A wire network of six cells at flux 3/8 per square

1 2 ·
3 4 5
3 3 6

Equal digits mark the unit squares of one cell, and thin wires follow the cells' outlines. With f = 3/8 flux quanta per square, bound the lowest eigenvalue λ of (−i d/ds − a)², where a is the vector potential along a wire and junctions are Kirchhoff. In a superconductor, λ sets the Little–Parks shift of Tc.

Bounds are rounded outwards (lower ones down, upper ones up). Percentages come from the printed bounds.

From the picture's lower left corner, the junctions are at A(1, 3), B(0, 2), C(1, 2), D(2, 2), E(2, 1), F(3, 1), G(2, 0). A ring of length P whose flux is δ from an integer costs at least (2πδ/P)². Share out each wire's kinetic energy among rings:

cells enclosed | wires | P | flux | level | share | share×level ≥
1 | AB AC BC | 4 | 3/8 | 9π²/256 | 1/3 | 0.115
2 | AC AD CD | 4 | 3/8 | 9π²/256 | 1/3 | 0.115
4 | CD CE DE | 4 | 3/8 | 9π²/256 | 1/6 | 0.057
5 | DE DF EF | 4 | 3/8 | 9π²/256 | 1/3 | 0.115
6 | EF EG FG | 4 | 3/8 | 9π²/256 | 1/3 | 0.115
1, 3 | AB AC BG CE EG | 10 | 3/2 | π²/100 | 1/3 | 0.032
3, 4 | BC BG CD DE EG | 8 | 3/2 | π²/64 | 1/3 | 0.051
3, 6 | BC BG CE EF FG | 10 | 3/2 | π²/100 | 1/3 | 0.032

No wire's shares may exceed 1 in all, and each wire collects share×level from every ring through it. The phase θ is for later.

wire | cells beside it | ℓ | θ = 2πf∫x dy | share used | cost per probability
AB | 1 | 2 | 0 | 2/3 | 0.115 + 0.032 = 0.147
AC | 1, 2 | 1 | −3π/4 | 1 | 0.115 + 0.115 + 0.032 = 0.262
AD | 2 | 2 | −3π/2 | 1/3 | 0.115
BC | 1, 3 | 1 | 0 | 1 | 0.115 + 0.051 + 0.032 = 0.198
BG | 3 | 4 | 0 | 1 | 0.032 + 0.051 + 0.032 = 0.115
CD | 2, 4 | 1 | 0 | 5/6 | 0.115 + 0.057 + 0.051 = 0.223
CE | 3, 4 | 2 | −3π/4 | 5/6 | 0.057 + 0.032 + 0.032 = 0.121
DE | 4, 5 | 1 | −3π/2 | 5/6 | 0.057 + 0.115 + 0.051 = 0.223
DF | 5 | 2 | −9π/4 | 1/3 | 0.115
EF | 5, 6 | 1 | 0 | 1 | 0.115 + 0.115 + 0.032 = 0.262
EG | 3, 6 | 1 | −3π/2 | 1 | 0.115 + 0.032 + 0.051 = 0.198
FG | 6 | 2 | −9π/4 | 2/3 | 0.115 + 0.032 = 0.147

The cheapest wire bounds the whole, so λ ≥ 0.115, set by AD, BG and DF. From above, London's trial state has constant modulus. If its phase winds (0, 0, 1, 1, 0, 0) times around the cells, its loop currents 2πj obey Kirchhoff's equations, with lengths as resistances and winding − flux as the source:

4j₁ − j₂ − j₃ = −3/8
−j₁ + 4j₂ − j₄ = −3/8
−j₁ + 8j₃ − 2j₄ − j₆ = 1 − 9/8
−j₂ − 2j₃ + 4j₄ − j₅ = 1 − 3/8
−j₄ + 4j₅ − j₆ = −3/8
−j₃ − j₅ + 4j₆ = −3/8

Thus j = (−16, −13, −3, 12, −13, −16)/128, and Σj×(right side) = 237/1024. Times 4π², over the total length 20, this gives λ ≤ 0.4569. The windings (0, 1, 1, 0, 1, 0) give the next-lowest value, 0.4692.

Solving on each wire gives an exact count. The levels below k² number Σ⌊kℓ/π⌋ plus the negative pivots of the Hermitian matrix with diagonal Σ cot kℓ and off-diagonals −Σexp(iθ)/sin kℓ.

Here every kℓ is below π, so only the pivots count.

k | pivots, A to G | count
0.4866 | 3.25, 1.73, 3.32, 3.95, 5.13, 2.30, 0.0017 | 0
0.4867 | 3.25, 1.73, 3.32, 3.95, 5.12, 2.30, −0.00099 | 1

The count gives 0.236779 ≤ λ ≤ 0.236877. The rings reach 49% of that upper bound, and London's exceeds it by 93%.

The three methods at this and other fields:

flux f | rings' bound, best shares | λ | London's bound | windings
1/12 | 0.0465 | 0.0723 to 0.0724 | 0.0784 | (0, 0, 0, 0, 0, 0)
1/6 | 0.0690 | 0.123 to 0.124 | 0.133 | (0, 0, 1, 0, 0, 0)
1/4 | 0.0986 | 0.185 to 0.186 | 0.273 | (0, 0, 1, 0, 0, 0)
1/3 | 0.0598 | 0.218 to 0.219 | 0.406 | (0, 0, 1, 1, 0, 0)
3/8 | 0.123 | 0.236779 to 0.236877 | 0.457 | (0, 0, 1, 1, 0, 0)
5/12 | 0.0986 | 0.253 to 0.254 | 0.506 | (0, 1, 1, 0, 1, 0)
1/2 | 0.137 | 0.240 to 0.241 | 0.451 | (0, 1, 2, 0, 1, 0)